Three protons and three neutrons in the 0f7/2 shell with J = 0 and J = 2 pairing: bounds on the lowest I = 6, T = 0 level

Three protons and three neutrons occupy one j = 7/2 orbit, a finite basis of 16 states, as in the simplest model of ⁴⁶V on a ⁴⁰Ca core. In MeV,
H = −n₀ − n₂,
where n_J counts the pairs of angular momentum J = 0, …, 7 (isospin 1 for even J, 0 for odd). Bound E, the lowest of the nine levels with total spin I = 6 and isospin T = 0.

Bounds are rounded outwards (lower ones down, upper ones up). Gaps and percentages come from the printed numbers.

⟨H⟩ depends only on the mean n_J ≥ 0, so minimizing it under any conditions that every state obeys bounds E from below. There are 6·5/2 = 15 pairs, so E ≥ 15·(−1) = −15. Written as a sum over pairs, T² fixes Y = n₀ + n₂ + n₄ + n₆ at T(T + 1)/2 + 3·6·4/8 = 9. Likewise I² fixes X = 2 n₁ + 6 n₂ + 12 n₃ + 20 n₄ + 30 n₅ + 42 n₆ + 56 n₇ at I(I + 1) + 6·4·j(j + 1) = 42 + 378 = 420. These sum rules give −8.17, at n₂ = 49/6, n₆ = 5/6 and n₇ = 6.

The square of the rank-k multipole operator (k = 2, …, 7) can't be negative. Recoupled into pairs, it is G_k = 6 + 2 Σ R_k(J) n_J ≥ 0, with R_k(J) = −8(−1)^J{7/2 7/2 J; 7/2 7/2 k} (a 6j symbol). The isovector one (k ≥ 1) is G′_k = 18 + 2 (Σ_(J even) − 3 Σ_(J odd)) R_k(J) n_J ≥ 0. The SO(5) quasi-spin Casimir gives n₀ = [(6 − v)(16 − v)/4 + t(t + 1)]/8 at seniority v and reduced isospin t. State counting allows (v, t) = (4, 1) and (6, 0), with n₀ = 1 and 0, so n₀ ≤ 1.

Of these 14 inequalities the minimum violates two. Each step imposes the violated one that raises the bound most.
1. G′₁ = 18 − (126 n₀ − 354 n₁ + 102 n₂ − 234 n₃ + 46 n₄ − 18 n₅ − 42 n₆ + 294 n₇)/63 is −68/3 there. Imposing G′₁ ≥ 0 gives E ≥ −5.69, at n₁ = 119/72, n₂ = 91/16, n₆ = 53/16 and n₇ = 313/72. In its place, G₇ (which was −1.6) would give −7.35.
Now all 14 hold. The linear program's multipliers give a certificate, in which no term after the first is negative in this sector. Using Σ n_J = 15,
H = −91/16 + (1/6) n₀ + (11/18) n₄ + (7/64) G′₁ − (7/24) (Y − 9) + (1/48) (X − 420) ≥ −91/16.
Leaving out one group at a time, the linear program falls to −7.35 without the G′_k, and can spare seniority, the even-rank G_k or the odd-rank G_k.

Trial states in this sector bound E from above. One of greatest G₂, with n_J ≈ 0.89, 0.75, 3.20, 0.98, 1.75, 0.74, 3.16, 3.53, gives E ≤ −4.08. The best I = 6, T = 0 vector in 124 determinants (50 ms), with n_J ≈ 0.91, 0.70, 3.24, 0.97, 1.60, 0.89, 3.25, 3.43, gives E ≤ −4.15. The best vector's excess of 1.54 MeV over −5.69 comes from the certificate's terms (multiplier times value in the unrounded state), led by (11/18)·1.60 for n₄ (63%), (7/64)·3.71 for G′₁ (26%) and (1/6)·0.913 for n₀ (10%). The other 1% is rounding.

For O of the form a†a†a† (T1) or a†a†a (T2), the three-body terms of O†O + OO† ≥ 0 cancel, which leaves 37 matrix conditions on the n_J, of size ≤ 8. Another minimum of the linear program violates 14, above all T2 at rank 1/2 and isospin 1/2. That one implies 16 n₀ − 61 n₁ + 231 n₃ + 71 n₄ − 39 n₅ − 34 n₆ + 27 n₇ ≥ 0, where step 1 has −96, and this cut alone gains nothing. With all 37, a minimum (uncertified) has n_J ≈ 0.07, 0.63, 5.11, 0.88, 0.30, 1.08, 3.52, 3.42.
conditions | E ≥ | gap | time
sum rules | −8.17 | 181% | <1 ms
linear program | −5.69 | 69% | 2 ms
+ T1 | −5.69 | 69% | 30 ms
+ T2 | −5.18 | 46% | 60 ms
Gaps to the upper bound are shares of the 2.22 MeV of binding below −1.93, the mean energy of all T = 0 states. So −5.18 ≤ E ≤ −4.15 MeV, with the lower bound from the T2 row, whose own certificate isn't printed.

Adding ⟨H⟩ ≤ −4.15 and extremizing each n_J encloses its mean in the true lowest state.
J | linear program | + T1, T2
0 | 0.00 to 1.00 | 0.00 to 1.00
1 | 0.00 to 2.27 | 0.00 to 1.45
2 | 3.15 to 5.69 | 3.15 to 5.18
3 | 0.00 to 3.13 | 0.23 to 1.88
4 | 0.00 to 2.52 | 0.23 to 2.08
5 | 0.00 to 5.16 | 0.21 to 3.58
6 | 2.33 to 4.85 | 2.77 to 4.36
7 | 0.70 to 4.35 | 1.59 to 3.67
An average state of this isospin has n₂ = 45/28, so the lowest one has at least 1.9 times as many J = 2 pairs.